Smearing bounds for an electron gas in three bands

Point charges Z fill space on a rigid background of charge density −3/(4πr_s³), with Coulomb forces, in Hartree units. We bound the ground-state energy per particle, ε, at r_s = 0.15, 2, 8 and 40.

Species | Fixed share | Z | Principal masses | Statistics
A | 0.6 | 1 | 1, 1, 5 | Fermi, four flavours
B | 0.1 | 1 | 2, 2, 10 | Fermi, two flavours
C | 0.3 | 1 | 5 | Fermi, twelve flavours

Bounds are rounded outwards (lower ones down, upper ones up) unless marked ≈ or "about", and each species' trial energy is rounded up. Gaps come from the printed numbers.

Following Lieb and Narnhofer, smear each charge over a radius R, with a share Q(y) of it within yR. By Newton's theorem that lowers the repulsion, and with the self-energies Z²α/R added the electrostatic energy is positive. Here α = (1 + ∫₀¹Q²/y² dy)/2. The background costs ZβR²/(2r_s³) more, with β = ∫₀¹y² dQ. The best R = r_s∛(Zα/β) bounds the potential energy by −cZ^(5/3)/r_s, where c = (3/2)∛(α²β).

(a) The density ∝ (1 + 4y)/y has Q = (3/11)y² + (8/11)y³, so Q²/y² = (9/121)y² + (48/121)y³ + (64/121)y⁴. Then 2α = 1 + 3/121 + 12/121 + 64/605 = 744/605, and β = 3/22 + 24/55 = 63/110. So ∛(α/β) = 1.024 and c ≤ 0.9008.

(b) The density ∝ y³(1 + 5y³)(1 − y²) has Q = (132/113)y⁶ − (99/113)y⁸ + (440/113)y⁹ − (360/113)y¹¹, so Q²/y² = (17424/12769)y¹⁰ − (26136/12769)y¹² + (116160/12769)y¹³ + (9801/12769)y¹⁴ − (182160/12769)y¹⁵ + (193600/12769)y¹⁶ + (71280/12769)y¹⁷ − (316800/12769)y¹⁸ + (129600/12769)y²⁰. Then 2α = 1 + 1584/12769 − 26136/165997 + 58080/89383 + 3267/63845 − 11385/12769 + 193600/217073 + 3960/12769 − 316800/242611 + 43200/89383 = 2168330571/1876596085, and β = 99/113 − 396/565 + 360/113 − 3960/1469 = 4887/7345. So ∛(α/β) = 0.9540 and c ≤ 0.9084.

(c) The density ∝ (1 − y²)/y has Q = 2y² − y⁴, so Q²/y² = 4y² − 4y⁴ + y⁶. Then 2α = 1 + 4/3 − 4/5 + 1/7 = 176/105, and β = 1 − 2/3 = 1/3. So ∛(α/β) = 1.360 and c ≤ 0.9246.

The uniform ball has α = β = 3/5 and c = 9/10, the best of these. Ideal Fermi seas, with the masses' geometric mean, bound the kinetic energy by (0.6 × 0.28958 + 0.1 × 0.069608 + 0.3 × 0.029993)/r_s² ≈ 0.18971/r_s². From above, fermions take the best of a Fermi sea, a polarized one and a polarized determinant of Gaussians on a bcc lattice. The species are either mixed but independent, or apart in neutral domains, and the table has each one's energy per particle.

r_s | 0.15 | 2 | 8 | 40
ε ≥, (a) | 2.426 | −0.4030 | −0.1097 | −0.02241
ε ≥, (b) | 2.375 | −0.4068 | −0.1106 | −0.02260
ε ≥, (c) | 2.267 | −0.4149 | −0.1127 | −0.02300
ε ≥, uniform balls | 2.431 | −0.4026 | −0.1096 | −0.02239
A mixed | 10.935 (sea) | −0.0727 (sea) | −0.0506 (crystal) | −0.01495 (crystal)
B mixed | 1.752 (sea) | −0.1071 (crystal) | −0.0392 (crystal) | −0.00926 (crystal)
C mixed | 0.208 (sea) | −0.1707 (crystal) | −0.0587 (crystal) | −0.01353 (crystal)
ε ≤, mixed | 6.799 | −0.1055 | −0.0518 | −0.01395
A apart | 15.798 (sea) | −0.0703 (sea) | −0.0556 (crystal) | −0.01730 (crystal)
B apart | 11.469 (sea) | −0.1449 (polarized) | −0.0719 (crystal) | −0.01879 (crystal)
C apart | 1.294 (sea) | −0.2127 (crystal) | −0.0823 (crystal) | −0.01974 (crystal)
ε ≤, apart | 11.014 | −0.1204 | −0.0652 | −0.01818
best gap/(0.9/r_s) | 73% | 63% | 39% | 19%

With each species in its own neutral domain, the kinetic bound becomes about 0.29663/r_s², so ε ≥ 7.183 at r_s = 0.15. That exceeds the upper bound, so there they don't separate in that way.